Bounds on the lowest ²B₂ and ⁴B₂ levels of three electrons on charges 3/2, 1 and 3/2 (isosceles triangle with apex angle 120°, R = 1.25 bohr)

Three electrons move in the continuum around fixed point charges: X(1) and X(3) are each a distance R from X(2), at an angle of 120°, where R = 1.25. In atomic units Ĥ = h₁ + h₂ + h₃ + 1/r₁₂ + 1/r₁₃ + 1/r₂₃, with h = −∇²/2 − (3/2)/r_X(1) − 1/r_X(2) − (3/2)/r_X(3). Energies omit the Coulomb energy among the centres, 2·(3/2)/1.25 + (9/4)/2.165 ≈ 3.439. The point group is C2v, with X(1) at (0, 1.08, −0.16), X(2) at (0, 0, 0.47) and X(3) at (0, −1.08, −0.16). In each of the sectors ²B₂ (transforming like y) and ⁴B₂, the levels are E₀ ≤ E₁ ≤ …, with each multiplet counted once. Enclose E₀.

Bounds are rounded outwards (lower ones and ρ down, upper ones up). Percentage gaps come from the printed numbers.

The simplest bound unites the centres. With the hydrogen-like g_A = −∇²/2 − 4/r_A, h = (3/8)g_X(1) + (1/4)g_X(2) + (3/8)g_X(3), so dropping the repulsion and filling each g's shells gives at least −18 for doublets (1s² 2s) and −12 for quartets (1s 2s 2p). The states of h below −0.407 are counted by the eigenvalues above 1 of its Birman–Schwinger kernel. Expanding that in 1518 Sturmians, with a bound on the rest, shows that eigenvalue number 30 is at most 0.967, so there are only 29: 12×a₁ + 7×b₂ + 7×b₁ + 3×a₂. Gaussian orbitals |i⟩ approximate those, and 5×a₁ + 3×b₂ + a₂ + 2×b₁ more allow for correlation. Bounds on their residuals prove h ≥ Σ eᵢ|i⟩⟨i| − 0.407(1 − P), where P projects on all 40. These are the main ones used below, with their radius about the centre of charge, their mean inverse distance from each kind of centre (which shows where they sit) and their e:

orbital | √⟨r²⟩ | ⟨1/r_X(1)⟩ | ⟨1/r_X(2)⟩ | e
1a₁ | 1.15 | 0.99 | 1.19 | −2.9770
1b₂ | 1.47 | 1.12 | 0.75 | −2.3025
2a₁ | 1.76 | 0.66 | 0.92 | −1.5696
1b₁ | 1.96 | 0.56 | 0.63 | −1.4146
3a₁ | 2.5 | 0.55 | 0.63 | −1.2024
4a₁ | 2.6 | 0.55 | 0.46 | −1.0675
2b₂ | 2.9 | 0.45 | 0.44 | −0.9252
1a₂ | 2.8 | 0.44 | 0.42 | −0.8972
3b₂ | 3.3 | 0.42 | 0.38 | −0.8927
5a₁ | 3.2 | 0.36 | 0.39 | −0.7939

Without repulsion a configuration has its bare energy, the sum of its e. Bazley's projection restores part of the repulsion: by Cauchy–Schwarz, 1/r₁₂ is at least the operator that is (Q r₁₂ Q)⁻¹ on a set Q of orbital pairs and 0 elsewhere. One use of it is to split Ĥ into pairs, as half the sum of hᵢ + hⱼ + 2/rᵢⱼ. Each term is then above −4.275 (³B₂) as a triplet and −4.539 (¹A₁) as a singlet. That gives (3/4)(−4.275 − 4.539) ≥ −6.611 for doublets, which have on average 3/2 pairs of each kind, and (3/2)(−4.275) ≥ −6.413 for quartets, whose three pairs are all triplets. With the three projected repulsions kept together, a state with an electron outside P is only known to lie above the other two electrons' bound plus that electron's −0.407. That is a ceiling on the bounds, at −5.187 − 0.407 = −5.594 for doublets and −4.762 − 0.407 = −5.169 for quartets. With all pairs in Q, the sectors with the lowest bounds are:

sector | lowest configuration | bare | configurations | E₀ ≥
²B₂ | (1a₁)² 1b₂ | −2.9770 − 2.9770 − 2.3025 = −8.2565 | 5414 | −6.293
²A₁ | 1a₁ (1b₂)² | −2.9770 − 2.3025 − 2.3025 = −7.5820 | 5701 | −5.768
²B₁ | (1a₁)² 1b₁ | −2.9770 − 2.9770 − 1.4146 = −7.3686 | 5245 | −5.664
²A₂ | (1a₁)² 1a₂ | −2.9770 − 2.9770 − 0.8972 = −6.8512 | 4960 | ceiling
⁴B₂ | 1a₁ 1b₂ 2a₁ | −2.9770 − 2.3025 − 1.5696 = −6.8491 | 2512 | −5.354
⁴A₂ | 1a₁ 1b₂ 1b₁ | −2.9770 − 2.3025 − 1.4146 = −6.6941 | 2402 | −5.269
⁴A₁ | 1a₁ 1b₂ 2b₂ | −2.9770 − 2.3025 − 0.9252 = −6.2047 | 2519 | ceiling
⁴B₁ | 1a₁ 1b₂ 1a₂ | −2.9770 − 2.3025 − 0.8972 = −6.1767 | 2447 | ceiling

The next bare energies in ²B₂ are (1a₁)² 2b₂ at −6.8792, 1a₁ 1b₂ 2a₁ at −6.8491 and (1a₁)² 3b₂ at −6.8467. The next bare energies in ⁴B₂ are 1a₁ 1b₂ 3a₁ at −6.4819, 1a₁ 1b₂ 4a₁ at −6.3470 and 1a₁ 1b₂ 5a₁ at −6.0734. With Q limited to pairs of the lowest orbitals (39 s in all), the ceiling and the first two levels' bounds are:

orbitals | ²B₂ ceiling | E₀ ≥ | E₁ ≥ | ⁴B₂ ceiling | E₀ ≥ | E₁ ≥
2 | −5.662 | −6.441 | −6.373 | −5.210 | −6.373 | −6.005
3 | −5.655 | −6.429 | −6.173 | −5.207 | −6.002 | −5.868
4 | −5.652 | −6.425 | −6.170 | −5.207 | −6.002 | −5.868
6 | −5.636 | −6.393 | −6.154 | −5.193 | −5.580 | −5.531
9 | −5.634 | −6.379 | −5.754 | −5.188 | −5.575 | −5.527
13 | −5.631 | −6.376 | −5.751 | −5.188 | −5.404 | −5.401
29 | −5.625 | −6.364 | ceiling | −5.184 | −5.392 | −5.228
34 | −5.608 | −6.334 | ceiling | −5.177 | −5.376 | −5.217
40 | −5.594 | −6.293 | ceiling | −5.169 | −5.354 | −5.203

For a normalized ψ of K symmetrized correlated Gaussians, λ = ⟨Ĥ⟩ is an upper bound and r = (Ĥ − λ)ψ is the residual. If λ < ρ ≤ E₁, then (Ĥ − E₀)(Ĥ − ρ) ≥ 0, which gives Temple's E₀ ≥ λ − ‖r‖²/(ρ − λ). Even with half its kinetic energy, h is certified to stay above −4.1. So with T the electrons' kinetic energy and any s > 0, Ĥ + c ≥ (T + s)/2 for c = 12.3 + s/2. Dividing the product by Ĥ + c discounts the residual's short wavelengths, and gives the weighted bound E₀ ≥ λ − μ(ρ + c)/(ρ − λ) for a certified μ ≥ 2⟨r|(T + s)⁻¹|r⟩. Both norms are rounded up far enough to cover the rounding of λ.

²B₂ has ρ = −5.594, s = 2 and c = 13.3:

K | λ | ‖r‖² | μ | Temple's bound | weighted bound | seconds
2 | −6.056 | 4.40 | 0.274 | −15.58 | −10.627 | 0.2
4 | −6.138 | 3.85 | 0.169 | −13.22 | −8.532 | 0.5
8 | −6.192 | 2.66 | 0.0732 | −10.65 | −7.136 | 1.0
16 | −6.220 | 1.71 | 0.0293 | −8.96 | −6.581 | 2.3
32 | −6.230 | 1.07 | 0.00993 | −7.92 | −6.351 | 6.8
64 | −6.2344 | 0.636 | 0.00291 | −7.228 | −6.2695 | 24
128 | −6.23536 | 0.316 | 0.000675 | −6.729 | −6.24348 | 92

In the last row ρ − λ = 0.64136, so the weighted bound subtracts 0.000675·7.706/0.64136 ≤ 0.00812.

⁴B₂ has ρ = −5.203, s = 2 and c = 13.3:

K | λ | ‖r‖² | μ | Temple's bound | weighted bound | seconds
2 | −5.058 | 3.72 | 0.284 | no bound | no bound | 0.2
4 | −5.188 | 3.51 | 0.205 | no bound | no bound | 0.5
8 | −5.278 | 2.58 | 0.0959 | −39.7 | −15.632 | 1.0
16 | −5.316 | 1.69 | 0.0379 | −20.3 | −8.032 | 2.7
32 | −5.330 | 1.06 | 0.0154 | −13.68 | −6.312 | 7.5
64 | −5.336 | 0.723 | 0.00433 | −10.78 | −5.600 | 25
128 | −5.3376 | 0.411 | 0.00119 | −8.40 | −5.4092 | 88

In the last row ρ − λ = 0.1346, so the weighted bound subtracts 0.00119·8.097/0.1346 ≤ 0.0716.

Here are the lower bounds together. In brackets is each one's gap to the best upper bound, relative to the ionization energy (the ion's ground energy, from a separate trial function, less this level's upper bound: −5.160 + 6.235 = 1.075 for ²B₂) and the mean electron repulsion (1.377 for ⁴B₂).

method | ²B₂ | ⁴B₂
united centres | −18 (1094%) | −12 (484%)
bare | −8.2565 (188%) | −6.8491 (110%)
pairs | −6.611 (35%) | −6.413 (78%)
Bazley, 40 orbitals | −6.293 (5.4%) | −5.354 (1.2%)
Temple | −6.729 (46%) | −8.40 (222%)
weighted | −6.24348 (0.76%) | −5.4092 (5.2%)
E₀ ∈ | [−6.24348, −6.23536] | [−5.354, −5.3376]

⁴B₂ − ²B₂ is in [0.88136, 0.90588], and the first row whose bound on ⁴B₂ proves that order is "Bazley, 40 orbitals". Adding at most 3.440 for the centres puts ²B₂ below −2.795, at least 0.045 below separated centres with one 1s electron on a charge 3/2, one 1s electron on another charge 3/2 and one 1s electron on a charge 1 (−9/8 − 9/8 − 1/2 = −2.75), which is not the only way to break up. Adding at least 3.439 for the centres puts ⁴B₂ above −1.915, at least 0.835 above separated centres with one 1s electron on a charge 3/2, one 1s electron on another charge 3/2 and one 1s electron on a charge 1. The lowest doublet is ²B₂, as the same methods give ²A₁ ≥ −5.768, ²B₁ ≥ −5.664 and at least −5.594 in every other sector. The lowest quartet is ⁴B₂, as the same methods give ⁴A₂ ≥ −5.269 and at least −5.169 in every other sector. The last trial functions have these means, which are not bounds (Σ runs over the electrons or their pairs, and equivalent centres are averaged):

state | kinetic energy | r₁₂ | Σ1/rᵢⱼ | Σ1/r_X(1) | Σ1/r_X(2)
²B₂ | 3.428 | 2.05 | 1.837 | 2.898 | 2.807
⁴B₂ | 3.500 | 2.54 | 1.377 | 2.575 | 2.489